Quantum bond vibrations in a C₂₅H₁₅⁻ skeleton with six six-membered rings

In a Su–Schrieffer–Heeger model without Coulomb terms, 26 π electrons in all, each of spin ½, move on 25 carbon atoms, bonded along 1–2–3–4–5–6–7–8–9–10–1, 3–8, 4–17–16–15–14–5, 6–11–12–13–14, 11–21–20–19–18–12, 18–25–24–23–22–19. The one-electron matrix h has −t on each of the 30 bonds, and each t is the coordinate of its own untruncated oscillator, with the potential (t − 1)²/κ and the quantum ω. In units of an unstrained bond's hopping, κ = 0.4 and ω = 0.2. Enclose the ground energy E, counted from the free oscillators' zero-point energy.

Bounds are rounded outwards (lower ones down, upper ones up), and both terms of a bond's energy are rounded so as to lower it. The tables' gaps come from the printed numbers.

At t = 1, det(x + h) = x(x²⁴ − 30x²² + 390x²⁰ − 2901x¹⁸ + 13735x¹⁶ − 43556x¹⁴ + 94750x¹² − 142267x¹⁰ + 146095x⁸ − 99885x⁶ + 43088x⁴ − 10522x² + 1101). The occupied Hückel levels are −2.590, −2.328, −2.039, −1.831, −1.544, −1.451, −1.289, −1.164, −1.091, −0.846, −0.706, −0.673, 0, which before rounding give −35.103. A Lewis structure that doubles 2–3, 4–17, 5–14, 6–11, 7–8, 9–10, 12–13, 15–16, 18–25, 19–22, 20–21, 23–24, at t = 1.4, gives E ≤ −12·2.4 = −28.8.

At any geometry the electrons' energy is at least −tr|X| + μ, with X = h − μ, and tr|X| ≤ tr(A + XA⁻¹X)/2 for every matrix A > 0. That is quadratic in the t's, so H lies above a set of softened harmonic oscillators. For μ = 0 and a diagonal A, each atom adds −A/2. A bond gains −ct², with c the mean of 1/A on its two atoms, and its ground energy is −c/(1 − κc) + (ω/2)(√(1 − κc) − 1).
A = 2, as in McClelland's bound, gives E ≥ −25·1 − 30(0.625 + 0.0106) = −44.068. Better, take A = 1.8 on the 15 atoms with two bonds and 2.2 on the ten atoms with three bonds:
nine bonds of type 2–2: c = 5/9, 1 − κc = 7/9, energy −0.7143 − 0.0119
twelve bonds of type 2–3: c = 50/99, 1 − κc = 79/99, energy −0.633 − 0.0107
nine bonds of type 3–3: c = 5/11, 1 − κc = 9/11, energy −0.5556 − 0.0096
So E ≥ −(15·1.8 + 10·2.2)/2 − 9·0.7262 − 12·0.6437 − 9·0.5652 = −43.847.

From above, relaxing the bonds to t = 1 + κp, with p the bond order, moves the levels to −3.16, −2.86, −2.53, −2.27, −1.92, −1.82, −1.59, −1.44, −1.34, −1.06, −0.90, −0.86, 0, at an elastic cost of 4.187. From the unrounded levels, that determinant gives E ≤ −39.285, and mixing in states with one phonon and one electron–hole pair gives E ≤ −39.407 (60 ms). The unrounded levels' HOMO–LUMO gap goes from 0.673 to 0.860. The tables give upper minus lower bound relative to the upper bound's gain over Hückel, here 4.304. The choice A = |X|, with μ at the Fermi level, makes the inequality exact at one geometry. At the relaxed one its diagonal is 1.67, 1.64, 1.92, 1.94, 1.91, 1.94, 1.54, 1.98, 1.62, 1.68, 1.91, 1.94, 1.54, 1.98, 1.60, 1.70, 1.61, 1.93, 1.97, 1.61, 1.64, 1.63, 1.68, 1.67, 1.64. The first two rows are worked above, and each later bound is a separate certificate with a full matrix A.
A | E ≥ | gap
a number | −44.068 | 108%
by number of bonds | −43.847 | 103%
|X| with every t ≈ 1.23 | −39.852 | 10%
|X| at the relaxed geometry | −39.818 | 9.5%
optimized (0.1 s) | −39.789 | 8.9%

At the relaxed geometry the comparison potential touches the true one and is convex, so for classical nuclei that geometry is the global minimum (to 10⁻⁶ in energy). The optimized A leaves frequencies of 0.76 to 0.90 times ω. Against the determinant it loses 0.504, 2.8% of that in the potential's minimum and 97.2% in zero-point energy, while the phonon admixture gains 0.122. Uncertified:
bonds | Hückel p | relaxed t | mean t in the lower bound
1–2 | 0.69 | 1.28 | 1.28
1–10, 23–24 | 0.62 | 1.24 | 1.24
2–3 | 0.60 | 1.24 | 1.24
3–4, 12–18 | 0.45 | 1.18 | 1.18
3–8 | 0.52 | 1.21 | 1.21
4–5, 7–8 | 0.55 | 1.22 | 1.22
4–17 | 0.59 | 1.24 | 1.24
5–6 | 0.51 | 1.20 | 1.20
5–14 | 0.51 | 1.21 | 1.20
6–7 | 0.63 | 1.26 | 1.25
6–11 | 0.46 | 1.18 | 1.18
8–9, 11–21, 13–14, 14–15 | 0.56 | 1.22 | 1.22
9–10, 22–23 | 0.71 | 1.29 | 1.28
11–12 | 0.53 | 1.21 | 1.21
12–13 | 0.61 | 1.25 | 1.24
15–16 | 0.68 | 1.27 | 1.27
16–17 | 0.66 | 1.26 | 1.26
18–19 | 0.54 | 1.22 | 1.22
18–25 | 0.60 | 1.24 | 1.23
19–20 | 0.52 | 1.20 | 1.20
19–22 | 0.57 | 1.23 | 1.22
20–21 | 0.73 | 1.30 | 1.29
24–25 | 0.70 | 1.28 | 1.28

one change | range of relaxed t | E ≥, relaxed A | E ≥, optimized A | E ≤ | gap
ω = 0.03 | as above | −39.366 | −39.364 | −39.306 | 1.4%
ω = 0.3 | as above | −40.083 | −40.030 | −39.459 | 13%
ω = 0.5 | as above | −40.615 | −40.497 | −39.550 | 21%
ω = 1 | as above | −41.943 | −41.598 | −39.727 | 40%
κ = 0.1 | 1.04 to 1.07 | −36.293 | −36.289 | −36.184 | 9.7%
κ = 0.2 | 1.09 to 1.15 | −37.475 | −37.464 | −37.261 | 9.4%
κ = 0.3 | 1.13 to 1.22 | −38.649 | −38.630 | −38.335 | 9.1%
κ = 1.2 | 1.49 to 1.93 | −49.073 | −48.911 | −47.941 | 7.6%
κ = 1.5 | 1.59 to 2.19 | unstable | −52.297 | −51.134 | 7.3%